Lower bounds from smaller clusters, for a negative biexciton with hole masses 5 and 1 and electron masses 5, 5 and 1

Five point charges move in continuous three-dimensional space, with H = Σ pᵢ²/2mᵢ + Σᵢ<ⱼ qᵢqⱼ/rᵢⱼ and ħ = 1. Particles 1 to 5 have charges +1, −1, −1, +1, −1 and masses 5, 5, 5, 1, 1. E is the bottom of the spectrum, at zero total momentum, with identical particles symmetric in space. Labels such as 12 name groups of particles. Bound E by splitting H.

Bounds are rounded outwards (lower ones down, upper ones up). Gaps, and percentages of them, come from the printed numbers.

If H is split into pieces, E is at least the sum of their ground energies. An attraction −g/r with kinetic energy νk²/2, where the momentum k is conjugate to the separation, has the ground energy −g²/(2ν). An isolated pair has ν = 1/mᵢ + 1/mⱼ:
attracting pairs | g | ν | energy alone
12, 13 | 1 | 0.4 | −1.25
15 | 1 | 1.2 | −5/12
24, 34 | 1 | 1.2 | −5/12
45 | 1 | 2 | −0.25

Drop the repulsions (14, 23, 25, 35) and divide each particle's kinetic energy equally among its attractions. Rounded down, the pairs get ν₁₂ = ν₁₃ = 1/6; ν₁₅ = 17/30; ν₂₄ = ν₃₄ = 13/30; ν₄₅ = 5/6, so E ≥ −½[2 × 1/(1/6) + 1/(17/30) + 2 × 1/(13/30) + 1/(5/6)] ≥ −9.7901. Better, particle 1 gives 0.5 to 12 and 0.5 to 13; 2 gives all to 12; 3 gives all to 13; 4 gives 0.5 to 24 and 0.5 to 34; 5 gives 0.5 to 15 and 0.5 to 45. Then ν₁₂ = ν₁₃ = 0.3; ν₁₅ = ν₂₄ = ν₃₄ = ν₄₅ = 0.5, and E ≥ −½[2 × 1/0.3 + 4 × 1/0.5] ≥ −7.3334.

At zero total momentum p₁ can be eliminated, and any combination Σcₙpₙ with cⱼ − cᵢ = 1 (and c₁ = 0) is conjugate to the separation of i and j. A semidefinite program picks
k₁₂ = p₂ + 0.3p₃ + 0.509p₄ + 0.361p₅, ν₁₂ = 0.345
k₁₃ = 0.3p₂ + p₃ + 0.509p₄ + 0.361p₅, ν₁₃ = 0.345
k₁₅ = 0.077p₂ + 0.077p₃ + 0.172p₄ + p₅, ν₁₅ = 0.749
k₂₄ = −0.156p₂ + 0.066p₃ + 0.844p₄ + 0.142p₅, ν₂₄ = 0.613
k₃₄ = 0.066p₂ − 0.156p₃ + 0.844p₄ + 0.142p₅, ν₃₄ = 0.613
k₄₅ = −0.024p₂ − 0.024p₃ − 0.378p₄ + 0.622p₅, ν₄₅ = 0.864
To three decimals, Σνk² is 0.399p₂² + 0.399p₃² + 1.198p₄² + 1.198p₅² + 0.399p₂·p₃ + 0.399p₂·p₄ + 0.398p₂·p₅ + 0.399p₃·p₄ + 0.398p₃·p₅ + 0.399p₄·p₅, and twice the kinetic energy is 0.4p₂² + 0.4p₃² + 1.2p₄² + 1.2p₅² + 0.4p₂·p₃ + 0.4p₂·p₄ + 0.4p₂·p₅ + 0.4p₃·p₄ + 0.4p₃·p₅ + 0.4p₄·p₅. Unrounded, the latter minus the former is positive semidefinite. So E ≥ −½[2 × 1/0.345 + 1/0.749 + 2 × 1/0.613 + 1/0.864] ≥ −5.7762.

A triple can also keep part of a repulsion. Each takes a positive part of the kinetic form, which fixes its three ν (rounded here, with their shares of the isolated values; the rest of each is spent in triples that lack that pair). Its energy is at least inf (hφ)/φ for its Hamiltonian h and any φ > 0 (Barta). Here log φ is a polynomial of 255 terms in compactified distances, and Bernstein expansions verify the infimum. With optimized shares:
123: potential −0.58/r₁₂ − 0.58/r₁₃ + 0.68/r₂₃, with ν₁₂ = 0.2171 (54%), ν₁₃ = 0.2171 (54%), ν₂₃ = 0.0163 (4.1%). Its pair 12 alone would have −0.7748, and the triple is above −0.78064.
125 (and likewise 135): potential −0.18/r₁₂ − 0.45/r₁₅ + 0.48/r₂₅, with ν₁₂ = 0.07138 (18%), ν₁₅ = 0.44611 (37%), ν₂₅ = 0.16060 (13%). Its pair 12 alone would have −0.2270, and the triple is above −0.22927.
124 (and likewise 134): potential −0.24/r₁₂ − 0.42/r₂₄ + 0.435/r₁₄, with ν₁₂ = 0.1059 (26%), ν₂₄ = 0.3244 (27%), ν₁₄ = 0.0596 (5.0%). Its pair 12 alone would have −0.2720, and the triple is above −0.27488.
234: potential −0.26/r₂₄ − 0.26/r₃₄ + 0.32/r₂₃, with ν₂₄ = 0.2657 (22%), ν₃₄ = 0.2657 (22%), ν₂₃ < 0.0001. Its pair 24 alone would have −0.1272, and the triple is above −0.12799.
245 (and likewise 345): potential −0.32/r₂₄ − 0.445/r₄₅ + 0.52/r₂₅, with ν₂₄ = 0.3010 (25%), ν₄₅ = 0.5820 (29%), ν₂₅ = 0.0459 (3.8%). Its pair 24 alone would have −0.1701, and the triple is above −0.17052.
145: potential −0.1/r₁₅ − 0.11/r₄₅ + 0.13/r₁₄, with ν₁₅ = 0.1393 (12%), ν₄₅ = 0.1685 (8.4%), ν₁₄ = 0.0014 (0.12%). Its pair 45 alone would have −0.03591, and the triple is above −0.03609.
So E ≥ −0.78064 − 2 × 0.22927 − 2 × 0.27488 − 0.12799 − 2 × 0.17052 − 0.03609 ≥ −2.2941.

From above, 300 correlated Gaussians give E ≤ −1.7314, in ball arithmetic. Relative to that energy:
pieces | E ≥ | gap | seconds
pairs, equal shares | −9.7901 | 465% | –
pairs, tuned shares | −7.3334 | 324% | –
pairs, mixed momenta | −5.7762 | 234% | 0.03
triples | −2.2941 | 32% | 130
Thus −2.2941 ≤ E ≤ −1.7314, from the row for triples. Triples close 86% of the gap that pairs leave.

The rest is uncertified. The triples' own trial energies add up to −2.2762, so up to about 3.2% of their gap comes from bounding them, and the rest from the splitting. With the repulsions dropped, the best triples would give about −5.59. In the Gaussian state the repulsion is 0.606 (14), 0.831 (23) and 0.00958 (25, 35), or 36% of the pairs' gap of 4.0448. Each triple's mean in that state exceeds its bound. The last column is the loss, relative to |E|, of the best splitting without that triple and its copies.
triple | mean | excess, over all copies | loss without it
123 | −0.73860 | 0.04204 | 44%
125 (×2) | −0.18525 | 0.08804 | 16%
124 (×2) | −0.20890 | 0.13196 | 27%
234 | −0.01583 | 0.11216 | 6.8%
245 (×2) | −0.13346 | 0.07412 | 20%
145 | 0.07820 | 0.11429 | 1.2%

The relaxations' optimal ⟨1/r⟩, beside the Gaussian state's:
pairs | coupling | pairs' optimum | triples' optimum | Gaussians
12, 13 | −1 | 2.90 | 1.4 | 1.73
14 | +1 | dropped | 0.084 | 0.606
15 | −1 | 1.34 | 0.45 | 0.00479
23 | +1 | dropped | 0.14 | 0.831
24, 34 | −1 | 1.63 | 0.57 | 0.722
25, 35 | +1 | dropped | not resolved | 0.00479
45 | −1 | 1.16 | 0.36 | 0.00479